Lower bounds from spin-reflection positivity for [3]dendralene in the Hubbard model

The molecule is C₆H₈, with the SMILES C=CC(=C)C=C. Its six carbons, numbered in that order, have one π orbital each, and the five bonds are 1–2–3–4, 5–6 and 3–5. The Hamiltonian is H = −t Σ hᵢⱼ + U Σ nᵢ↑nᵢ↓, where hᵢⱼ = Σσ (c†ᵢσ cⱼσ + h.c.) hops along a bond. Here t = 1 and U = 1, so energies are in units of t.

E(M) is the lowest energy of this finite lattice model with six π electrons and Sᶻ = M, that is, with total spin at least M. We certify these energies and the spin gap.

Bounds are rounded outwards (lower ones down, upper ones up), unless marked ≈. Differences and percentages come from the printed numbers.

Atoms 1, 3 and 6 form one sublattice, against three in the other, and we start from half the difference, M = 0. Exchange particles and holes for the down spins, with a sign on one sublattice. A state becomes a 20×20 matrix W, indexed by the occupations a of three up electrons and b of three down holes. H acts as L(W) = TW + WT + D∘W, where T is the spinless hopping, ∘ multiplies entries, and D(a, b) = 3 − a·b. The cross term is minus a Gram matrix.

Replacing a Hermitian W by |W| can't raise that term and changes no other, so some lowest state has W₀ ⪰ 0 (Lieb). If W ≻ 0 and L(W) ⪰ eW, then E(0) tr(W₀W) = tr(W₀L(W)) ≥ e tr(W₀W). This matrix form of Barta's bound needs only 20×20 factorizations for 400 amplitudes. The Hückel levels are ±1.932, ±1 and ±0.518. W = 1 has L(W) = 2T, so the lowest three give e ≈ 2×(−3.450) = −6.900. The best determinant found gives −5.39897 and a converged Lanczos vector −5.55037. Errors below are measured from the latter, as shares of the correlation energy between the two, 0.15140.

The matrix exp(−βT) is a projected spin-density-wave state, and multiplying its entries by exp(−gD), a Gutzwiller factor, keeps it positive. With tr W² = 1 and δ = 10⁻⁷ added to the diagonal, the largest e and the Rayleigh quotient bracket E(0) (a dash is below −100):

β | g = 0 | g = 0.05 | g = 0.1 | g = 0.2 | g = 0.3
0.3 | [−6.19, −3.0] | [−6.21, −2.8] | [−6.23, −2.7] | [−6.28, −2.5] | [−6.32, −2.3]
0.5 | [−5.93, −4.1] | [−5.96, −4.0] | [−5.99, −3.9] | [−6.04, −3.7] | [−6.10, −3.5]
0.7 | [−5.77, −4.81] | [−5.80, −4.74] | [−5.83, −4.67] | [−5.89, −4.4] | [−5.94, −4.2]
1.5 | [–, −5.44] | [−18, −5.471] | [−8.1, −5.479] | [−5.625, −5.453] | [−5.69, −5.37]
3 | [–, −5.42] | [−39, −5.474] | [−18, −5.511] | [−7.9, −5.5420] | [−6.14, −5.517]
10 | [–, −5.39] | [−56, −5.453] | [−48, −5.493] | [−39, −5.531] | [−29, −5.514]

The best lower bound here, at β = 1.5 and g = 0.2, errs by 49%, and the best upper bound, at β = 3 and g = 0.2, by 5.5%. The latter state's own lower bound is worse than that of W = 1. Lanczos vectors grown from W = 1 needn't be positive, so δ is tuned for their lower bounds.

steps | least eigenvalue of W | δ | E(0) ≥ | error | E(0) ≤ | error
4 | −0.03 | 0.1 | −5.75 | 132% | −5.148 | 266%
8 | −9×10⁻⁴ | 0.01 | −5.569 | 12% | −5.54963 | 0.49%
12 | 2×10⁻⁴ | 0.001 | −5.5519 | 1.0% | −5.55036 | 0.0066%

After 31 Lanczos steps, W's eigenvalues begin 0.979, 0.146, 0.109, 0.082 and 0.029. With δ = 10⁻⁷ it proves −5.55038 ≤ E(0) ≤ −5.55037, in 0.01 s. Other sectors go the same way.

M | size of W | free electrons | E(M) ≥ | E(M) ≤ | E(M) − E(M − 1)
0 | 20 | −6.900 | −5.5504 | −5.5503 | –
1 | 15 | −5.864 | −4.7263 | −4.7262 | [0.8240, 0.8242]
2 | 6 | −3.864 | −3.1655 | −3.1654 | [1.5607, 1.5609]
3 | 1 | 0.000 | 0.0000 | 0.0000 | [3.1654, 3.1655]

So the ground state is a singlet, and the lowest state of higher spin is 0.8240 to 0.8242 above it, against 1.036 for free electrons.